Pairing of 8 active spin-½ fermions in momentum shells of a periodic square: quasi-spin bounds

Above one frozen level, the model keeps four levels at ε = 0, 1, 3, 4 (in model units), with room for Ω = 4, 4, 4, 8 time-reversed pairs. All 8 spin-½ fermions are paired (seniority 0). With p_j pairs in level j, and S₊ = Σ S_j₊ creating a pair in any state,
H = 2 p₂ + 6 p₃ + 8 p₄ − G S₊S₋, G = 0.2.
Bound the lowest energy E in this sector.

Bounds are rounded outwards (lower ones down, upper ones up), and the terms that go into them to the safe side. Gaps come from the printed numbers, unless stated otherwise.

The levels are quasi-spins 2, 2, 2, 4, with S_j₊S_j₋ = p_j(Ω_j − p_j + 1). The Fermi sea p = (4, 0, 0, 0) gives E ≤ 0 − 0.2·(4·1) = −0.8. The total quasi-spin is ≤ 10, so its Casimir gives S₊S₋ ≤ 4·17 = 68 and E ≥ 0 − 0.2·68 = −13.6. The state φ that attains 68 fills each level to 1/5, and has energy (1/5)·96 − 13.6 ≤ 5.600.

Schur complement. The state φ draws 4 of 20 places without replacement, so its energy variance is (4·16/19)·[672/20 − (96/20)²] ≤ 35.5706. Orthogonal to φ the quasi-spin is ≤ 9, so S₊S₋ ≤ 3·16 and H ≥ 0 − 0.2·48 = −9.6. The lower root of (5.6 − E)(−9.6 − E) = 35.5706 gives E ≥ −11.661.

Two-level pieces. Write H as a sum of three pieces, each with one step of the spectrum and a share of G, so that E is at least the sum of their minima. With q pairs above level k, a piece is tridiagonal in q, for two quasi-spins that Perron–Frobenius makes maximal.
k | piece | quasi-spins | q | lowest ≥
1 | 2 q − 0.084 S₊S₋ | 2, 8 | 0 to 4 | −1.1864
2 | 4 q − 0.108 S₊S₋ | 4, 6 | 0 to 4 | −3.0553
3 | 2 q − 0.008 S₊S₋ | 6, 4 | 0 to 4 | −0.2973
Piece 1 has diagonal (−0.336, 0.152, 0.976, 2.136, 3.632) and off-diagonal −0.084·(8, √180, √252, √208). Shifted by 1.1864, its pivots are 0.850, 0.807, 0.589, 0.305, 0.0077 > 0.
Piece 2 has diagonal (−2.16, 0.76, 4.112, 7.896, 12.112) and off-diagonal −0.108·(√240, √396, √420, √288). Shifted by 3.0553, its pivots are 0.895, 0.689, 0.459, 0.285, 3.4 > 0.
Piece 3 has diagonal (−0.288, 1.696, 3.712, 5.76, 7.84) and off-diagonal −0.008·(√288, √420, √396, √240). Shifted by 0.2973, its pivots are 0.00930, 0.0114, 1.64, 6.04, 8.1 > 0.
Summing all three, E ≥ −4.539.

Cauchy–Schwarz. With weights w = 0.367, 0.3, 0.133, 0.2 of sum 1, S₊S₋ ≤ Σ S_j₊S_j₋/w_j, so H ≥ Σ f_j(p_j) with convex f_j:
f₁ = −(0.2/0.367) p(5 − p), increments −2.180, −1.090, 0, 1.090
f₂ = 2 p − (0.2/0.3) p(5 − p), increments −0.667, 0.667, 2.000, 3.333
f₃ = 6 p − (0.2/0.133) p(5 − p), increments −0.015, 2.992, 6.000, 9.008
f₄ = 8 p − (0.2/0.2) p(9 − p), increments 0, 2.000, 4.000, 6.000, 8.000, 10.000, 12.000, 14.000
The 4 smallest increments end at −0.015 (next: 0) and give p = (2, 1, 1, 0), so E ≥ −3.2698 − 0.6667 − 0.0151 + 0 ≥ −3.952.

Barta. No off-diagonal element of H is positive, so E is at least the least local energy Hψ/ψ of any ψ > 0. With the amplitude Π x_j^p_j on each placement of the 4 pairs, Hψ/ψ = Σ 2ε_j p_j − G[4 + (Σ p_j/x_j)(Σ (Ω_j − p_j) x_j)]. For x = 1, 0.4422, 0.209, 0.1654, the five lowest of the 35 fillings p and the highest are
(0, 0, 4, 0): 24 − 0.2·(4 + 19.1388·7.092) ≥ −3.947
(0, 0, 0, 4): 32 − 0.2·(4 + 24.1838·7.2664) ≥ −3.946
(0, 4, 0, 0): 8 − 0.2·(4 + 9.0457·6.1592) ≥ −3.943
(4, 0, 0, 0): 0 − 0.2·(4 + 4·3.928) ≥ −3.943
(0, 0, 3, 1): 26 − 0.2·(4 + 20.4001·7.1356) ≥ −3.914
(2, 0, 0, 2): 16 − 0.2·(4 + 14.0919·5.5972) ≥ −0.576
So E ≥ −3.947.

The projected BCS state (S₁₊ + 0.42 S₂₊ + 0.16 S₃₊ + 0.12 S₄₊)⁴|0⟩/4! has a squared norm of about 7.19, the t⁴ coefficient of (1 + t)⁴ (1 + 0.1764 t)⁴ (1 + 0.0256 t)⁴ (1 + 0.0144 t)⁸. It has ⟨p⟩ ≈ 2.74, 0.926, 0.154, 0.175 and, from unrounded values, Σ 2ε_j⟨p_j⟩ ≤ 4.17621 and ⟨S₊S₋⟩ ≥ 35.63289, so E ≤ 4.17621 − 0.2·35.63289 ≤ −2.9503. Barta's least and greatest local energies Hψ/ψ for a converged ψ > 0 (35 components, 10 ms) give −2.9751 ≤ E ≤ −2.9750, with ⟨p⟩ ≈ 2.78, 0.895, 0.149, 0.172. That upper bound is a gain of 2.175 on the sea, of which this projected state misses 1.1%.

The column G = 0.2 gives the gap from each lower bound above to −2.9750, as a share of that gain. The other two use their own gains, and retuned, unrounded bounds.
method | G = 0.05 | G = 0.2 | G = 0.8 | time
Casimir | 6695% | 489% | 49% | <1 ms
Schur | 8351% | 399% | 16% | <1 ms
two-level pieces | 220% | 72% | 2.2% | 30 ms
Cauchy–Schwarz | 0.53% | 45% | 26% | 40 ms
Barta | 248% | 45% | 1.4% | 30 ms